Deep tunnelling of SiD₃ in (trichloromethyl)silane

The SiD₃ group of (trichloromethyl)silane (SMILES [SiH3]C(Cl)(Cl)Cl) turns about its Si–C bond. In cm⁻¹, on 2π-periodic functions,

H = −1.45 d²/dφ² + V, V = 1533(1 − cos 3φ)/2 + 15(1 − cos 6φ)/2.

V was fitted to MP2/def2-TZVP energies along a relaxed scan, and F = 1.45 comes from the reduced moment of inertia; the rounded numbers define H.

The ground state, of energy E₀, has period 2π/3. The lowest level whose state gains a phase exp(2πi/3) over that angle lies higher by δ. Bound δ without subtracting two energies. All claims are about this model, not about experiment.

Bounds on E₀, δ and the integrals M and R are rounded outwards (lower ones down, upper ones up), but the tabulated q± and ψ± to the nearest. Ratios, percentages and bounds on δ come from the printed numbers.

Put θ = 3φ, let ψ be the ground state, and write M = ∫ψ² dθ and R = ∫ψ⁻² dθ over one period. Write the other state as fψ, with f(θ + 2π) = exp(2πi/3)f(θ). Then δ = min 13.05∫ψ²|f′|²/∫ψ²|f|². Over any period f changes by √3|f|, so by Cauchy–Schwarz 3|f|² ≤ R∫ψ²|f′|², and δ ≥ 39.15/(MR). Since 4·15 < 1533, V rises all the way from θ = 0 to π, and ψ falls. Now try f = 1 + (exp(2πi/3) − 1)t, with t(θ) = R⁻¹∫₀^θ ψ⁻². It has |f|² = 1 − 3t(1 − t), and ψ²t ≤ θ/R up to π, so ∫ψ²|f|² ≥ M − 3π²/R and δ ≤ 39.15/(MR − 3π²).

A rough E₀ is enough. With c = cos θ, exp(5.4c) has local energy 400.962 − 696.03c + 365.538c² ≥ 69.6, which is Barta's lower bound. The state cos^22(θ/2) has ⟨c⟩ = 22/23 and energy 13.05·22²/172 + 1533/46 + 15·45/(23·24) ≈ 36.72 + 33.33 + 1.22. So 69.6 ≤ E₀ ≤ 71.3.

Start at the barrier top with ψ = 1, ψ′ = 0, and follow ψ″ = qψ, q = (V − E₀)/13.05, into the well. By Sturm's comparison a larger q makes ψ larger. On 4 steps of 45°, use q₊ = (max V − 69.6)/13.05 or q₋ = (min V − 71.3)/13.05, with values of ψ± at each step's end:

θ | V | q₋ | q₊ | ψ₋ | ψ₊
180° to 135° | 1533.0 to 1316.0 | 95.38 | 112.1 | 1070 | 2050
135° to 90° | 1316.0 to 781.5 | 54.42 | 95.51 | 409000 | 4590000
90° to 45° | 781.5 to 232.0 | 12.31 | 54.55 | 9970000 | 1.76×10⁹
45° to 0° | 232.0 to 0.0 | −5.464 | 12.44 | held | 4.35×10¹⁰

The first entries are cosh(9.766π/4) and cosh(10.59π/4). ψ₋ is held constant from the step on which it would turn down, since the true ψ keeps rising. Integrating exactly, M ≤ 2∫ψ₊² ≤ 5.29×10²⁰ and R ≤ 2∫ψ₋⁻² ≤ 0.205, which already proves δ ≥ 3.61×10⁻¹⁹ cm⁻¹. The table refines the steps, and its starred rows use 71.175 ≤ E₀ ≤ 71.177, from 17 plane waves and a Schur complement.

steps | M | R | δ | upper/lower | time
4 | [1.83×10¹⁴, 5.29×10²⁰] | [0.188, 0.205] | [3.61×10⁻¹⁹, 1.14×10⁻¹²] | 3200000 | 1 ms
20 | [1.82×10¹⁷, 3.60×10¹⁸] | [0.18888, 0.18964] | [5.73×10⁻¹⁷, 1.14×10⁻¹⁵] | 20 | 2 ms
100 | [6.00×10¹⁷, 1.15×10¹⁸] | [0.18894, 0.18913] | [1.80×10⁻¹⁶, 3.46×10⁻¹⁶] | 1.92 | 7 ms
500 | [7.59×10¹⁷, 9.07×10¹⁷] | [0.18896, 0.18909] | [2.28×10⁻¹⁶, 2.73×10⁻¹⁶] | 1.20 | 40 ms
2500 | [7.95×10¹⁷, 8.66×10¹⁷] | [0.18897, 0.18909] | [2.39×10⁻¹⁶, 2.61×10⁻¹⁶] | 1.092 | 200 ms
2500* | [7.98×10¹⁷, 8.18×10¹⁷] | [0.1890729, 0.1890760] | [2.531×10⁻¹⁶, 2.595×10⁻¹⁶] | 1.025 | 200 ms
20000* | [8.071×10¹⁷, 8.096×10¹⁷] | [0.18907417, 0.18907467] | [2.5575×10⁻¹⁶, 2.5656×10⁻¹⁶] | 1.0032 | 1.4 s

At 2500 steps the rough E₀ accounts for 72% of ln(upper/lower). In the end E₀ is known to 0.002 cm⁻¹ and δ to 8.1×10⁻¹⁹, or 0.32% of itself; subtraction would need both levels to 21 digits (uncertified, it gives 2.5615×10⁻¹⁶). Half a tunnelling period of the SiD₃ group in (trichloromethyl)silane is about 65000 s. Mathieu's deep-well formula 78.3·√(2/π)·s^(3/4)·exp(−4√s), with s = 1533/13.05 ≈ 117.471 and the term 15(1 − cos 6φ)/2 ignored, gives 3.31×10⁻¹⁶, or 1.29 times the lower bound.

Gaps and ratios use the printed bounds unless stated. Intermediate decimals and uncertified values are each rounded from full precision. The final bounds are the row with 20000 steps, and the worked staircase is the first row.